A sum of squares for a multi-spin Ising model in a transverse field on an infinite ladder with crossed diagonals

Each site has a spin ½ with Pauli matrices X, Y, Z, and a string is a product of these. H is the sum of h over all shifts of the site numbers by multiples of 2. Enclose the ground-state energy per cell, e₀, for
  h = −Z₁Z₂Z₃ − Z₁Z₂Z₄ − 3Z₁Z₃Z₄ − 3Z₂Z₃Z₄ − 4X₁ − 4X₂

Bounds are rounded outwards (lower ones down, upper ones up). Unless stated otherwise, percentages come from the rounded numbers as printed.

Giving each term its own lowest eigenvalue, e₀ ≥ −16. The aim is to write the energy as a constant plus squares A†A, whose means cannot be negative. H is unchanged by shifts. Average the ground state over them, and write ≃ between operators that then have equal means. In A†A, two strings with real coefficients leave a cross term only if they commute, and a relative factor i reverses that. Take
  A₁ = 1 − 9Z₃Z₄Z₆ + Z₆ + 4iY₃Z₄Z₆ + 3iZ₃Y₄Z₆ + 3Z₁Z₆ + 3Z₂Z₆
    A₁†A₁ = 126 − 18Z₃Z₄Z₆ + 2Z₆ + 6Z₁Z₆ + 6Z₂Z₆ − 18Z₃Z₄ − 72X₃ − 54X₄ − 54Z₁Z₃Z₄ − 54Z₂Z₃Z₄ + 6Z₁ + 6Z₂ + 24X₃X₄ + 18Z₁Z₂ ≃ 126 − 18Z₁Z₂Z₄ + 8Z₂ + 6Z₁Z₆ + 6Z₂Z₆ − 72X₁ − 54X₂ − 54Z₁Z₃Z₄ − 54Z₂Z₃Z₄ + 6Z₁ + 24X₁X₂
  A₂ = 6X₃ − 4X₄ + iY₃ + 3iZ₁Z₂Y₃
    A₂†A₂ = 62 − 48X₃X₄ − 12Z₃ − 36Z₁Z₂Z₃ + 6Z₁Z₂ ≃ 62 − 48X₁X₂ − 12Z₁ − 36Z₁Z₂Z₃ + 6Z₁Z₂
  A₃ = 4 − 3X₆ − Z₁Z₆ − Z₂Z₆
    A₃² = 27 − 24X₆ − 8Z₁Z₆ − 8Z₂Z₆ + 2Z₁Z₂ ≃ 27 − 24X₂ − 8Z₁Z₆ − 8Z₂Z₆ + 2Z₁Z₂
Let W = 4A₁†A₁ + 2A₂†A₂ + 3A₃², and compare it with the energy term by term:
operator | coefficient in W | in 72h
Z₁Z₂Z₃ | 2·(−36) = −72 | −72
Z₁Z₂Z₄ | 4·(−18) = −72 | −72
Z₁Z₃Z₄ | 4·(−54) = −216 | −216
Z₂Z₃Z₄ | 4·(−54) = −216 | −216
X₁ | 4·(−72) = −288 | −288
X₂ | 4·(−54) + 3·(−24) = −288 | −288
Z₂ | 4·8 = 32 | 0
Z₁Z₆ | 4·6 + 3·(−8) = 0 | 0
Z₂Z₆ | 4·6 + 3·(−8) = 0 | 0
Z₁ | 4·6 + 2·(−12) = 0 | 0
X₁X₂ | 4·24 + 2·(−48) = 0 | 0
Z₁Z₂ | 2·6 + 3·2 = 18 | 0
1 | 4·126 + 2·62 + 3·27 = 709 | 0
So 72h ≃ W − 709 − 32Z₂ − 18Z₁Z₂. As ⟨W⟩ ≥ 0 and no string's mean exceeds 1 in size, e₀ ≥ (−709 − 32 − 18)/72 = −253/24 ≥ −10.5417.

For an upper bound, take the state (unnormalized, with Z = 1 on ↑), repeated every two sites:
  6|↑↑⟩ + |↑↓⟩ + |↓↑⟩ + |↓↓⟩ on sites 1 and 2, with ⟨X₁⟩ = ⟨X₂⟩ = 14/39, ⟨Z₁⟩ = ⟨Z₂⟩ = ⟨Z₁Z₂⟩ = 35/39
A term's mean is the product of its parts' means in the blocks. This gives ⟨h⟩ = −(35/39)·(35/39) − (35/39)·(35/39) − 3·(35/39)·(35/39) − 3·(35/39)·(35/39) − 4·(14/39) − 4·(14/39) ≤ −9.3149.

Hence −10.5417 ≤ e₀ ≤ −9.3149, a gap of 13% of the trial energy's depth below the spectrum's mean (at 0). A ring of 12 sites gives −9.516 (uncertified). Of the unrounded lower bound's slack in that ring, in shares rounded to add up, the squares in turn hold 28%, 37%, 24%, and the leftover terms 11%.